An acceptor in a spherical valence band

The Luttinger parameters are γ₁ = 1 and γ₂ = γ₃ = 0.25. With spin-3/2 matrices J, in effective atomic units, H = 0.8125p² − 0.25(p·J)² − 1/r. Enclose E, the lowest level with total angular momentum F = 5/2 and even parity, in the 3D continuum.

Bounds are rounded outwards (lower ones down, upper ones up). Gaps and percentages come from the printed numbers.

The bands' inverse masses are 0.5 and 1.5. The kinetic energy is ½p·Gp for a 12×12 matrix G, whose symmetric choice has eigenvalues 0 (×4), 1.25 (×6) and 2.25 (×2). The momenta commute, so ½iε_abc J_c can be added to G_ab for free, which makes them 0.5 (×10) and 3.5 (×2).

The kinetic energy is at least 0.25p², and the sector's lowest Coulomb level has n = 3, so E ≥ −1/(2·0.5·3²) ≥ −0.1112. From above, the trial function r² e^(−λr) with nℓ = 3d has ⟨H⟩ = (9/28)λ² − (1/3)λ, and λ = 0.52 gives E ≤ −0.0864.

To prove E ≥ ε, show that H − ε has no negative eigenvalue. For a share t of the kinetic energy, write H − ε = [t(p² + λ²)/2 − 1/r] + W. The bracket is diagonal in the Sturmians, which are Coulomb functions with the common exponent λ and ⟨1/r⟩ = 1. Its entries are tλn − 1, with n = radial nodes + ℓ + 1, so only the first few are negative. W is a sum of squares ‖Xψ‖². Projecting each Xψ on a few Sturmians can only lower it, and leaves a finite matrix (Bazley–Fox).

Take t = 0.49, λ = 0.65 and ε = −0.1036, so that W = ½p·(G − 0.49)p + 0.0000875. Drop the last term, which is positive. Let c₁ to c₈ be ψ's coefficients on (nℓ) = 3d, 4d, 5d, 5g, 6d, 6g, 7d, 7g. The bracket is nonnegative on all others, and on these it gives
  −0.0445c₁² + 0.274c₂² + 0.5925c₃² + 0.5925c₄² + 0.911c₅² + 0.911c₆² + 1.2295c₇² + 1.2295c₈².
Projected on n ≤ 6, the term in p·(G − t)p adds
  0.1478(c₁ + 0.3849c₂ − 0.06249c₃ + 2.938c₄ − 0.1225c₅ + 1.115c₆ − 0.06123c₇ + 0.4358c₈)²
  + 0.1639(c₂ + 0.4046c₃ − 0.1544c₄ − 0.3182c₅ + 2.897c₆ − 0.1591c₇ + 1.132c₈)²
  + 0.1504(c₃ − 0.3815c₄ + 0.02264c₅ − 0.01338c₆ − 0.3932c₇ + 2.798c₈)²
  + 0.1066(c₄ + 0.2917c₆ − 0.01047c₈)²
  + 0.008264(c₅ − 0.5911c₆ + (2/3)c₇ − 1.386c₈)²
  + 0.1089(c₆ + (√22/11)c₈)²
  + 0.003250(c₇)²
  + 0.08851(c₈)².
The sum has the diagonal 0.103, 0.460, 0.770, 2.00, 0.938, 2.59, 1.26, 2.77. Eliminating c₈ down to c₁ gives the pivots 2.77, 1.25, 2.43, 0.926, 1.92, 0.675, 0.344, 0.0060. With no negative pivots, E ≥ −0.1036.

Now every square is projected on n ≤ N + 1. The upper bound is Rayleigh–Ritz's on n ≤ N, with its own λ, and both are checked in interval arithmetic.
N | functions | λ | t | lower | upper | gap/binding | seconds, given λ
3 | 1 | 0.65 | 0.486 | −0.1029 | −0.086 | 0.17 | 0.2
4 | 2 | 0.6 | 0.498 | −0.1026 | −0.086 | 0.16 | 0.2
5 | 4 | 0.65 | 0.484 | −0.102353 | −0.10205 | 0.0030 | 0.2
7 | 8 | 0.65 | 0.484 | −0.102296 | −0.102260 | 3.5e-4 | 0.2
9 | 12 | 0.65 | 0.48 | −0.1022872 | −0.1022826 | 4.5e-5 | 0.2
12 | 18 | 1 | 0.2 | −0.10228447 | −0.10228384 | 6.2e-6 | 0.2
16 | 26 | 1.2 | 0.14 | −0.102284159 | −0.102284117 | 4.1e-7 | 0.2
The binding energy obeys 0.102284117 ≤ −E ≤ 0.102284159, and relative gaps use its lower end. The earlier lower bounds fall short of the best upper one by 8.7% (heaviest mass) and 1.3% (the worked projection).

The best Ritz function's moments (uncertified), with the first trial's in brackets, are ⟨1/r⟩ ≈ 0.205 (0.173), ⟨r⟩ ≈ 5.75 (6.73) and ⟨p²⟩ ≈ 0.399 (0.270). The weights of ℓ = 2 and 4 are 0.9348 and 0.0652.

Other levels, bounded the same way:
sector | level | lower | upper | level − E ≥ | ≤
F = 3/2, even | 1 | −0.64930 | −0.64926 | −0.54702 | −0.54697
F = 3/2, odd | 1 | −0.23405 | −0.23403 | −0.13177 | −0.13174
F = 5/2, odd | 1 | −0.15631 | −0.15629 | −0.05403 | −0.05400

Varying a factor on γ₂ and γ₃:
factor | binding at least | at most
0.3 | 0.06310 | 0.06311
0.6 | 0.07477 | 0.07478
0.9 | 0.09346 | 0.09347
1 | 0.10228 | 0.10229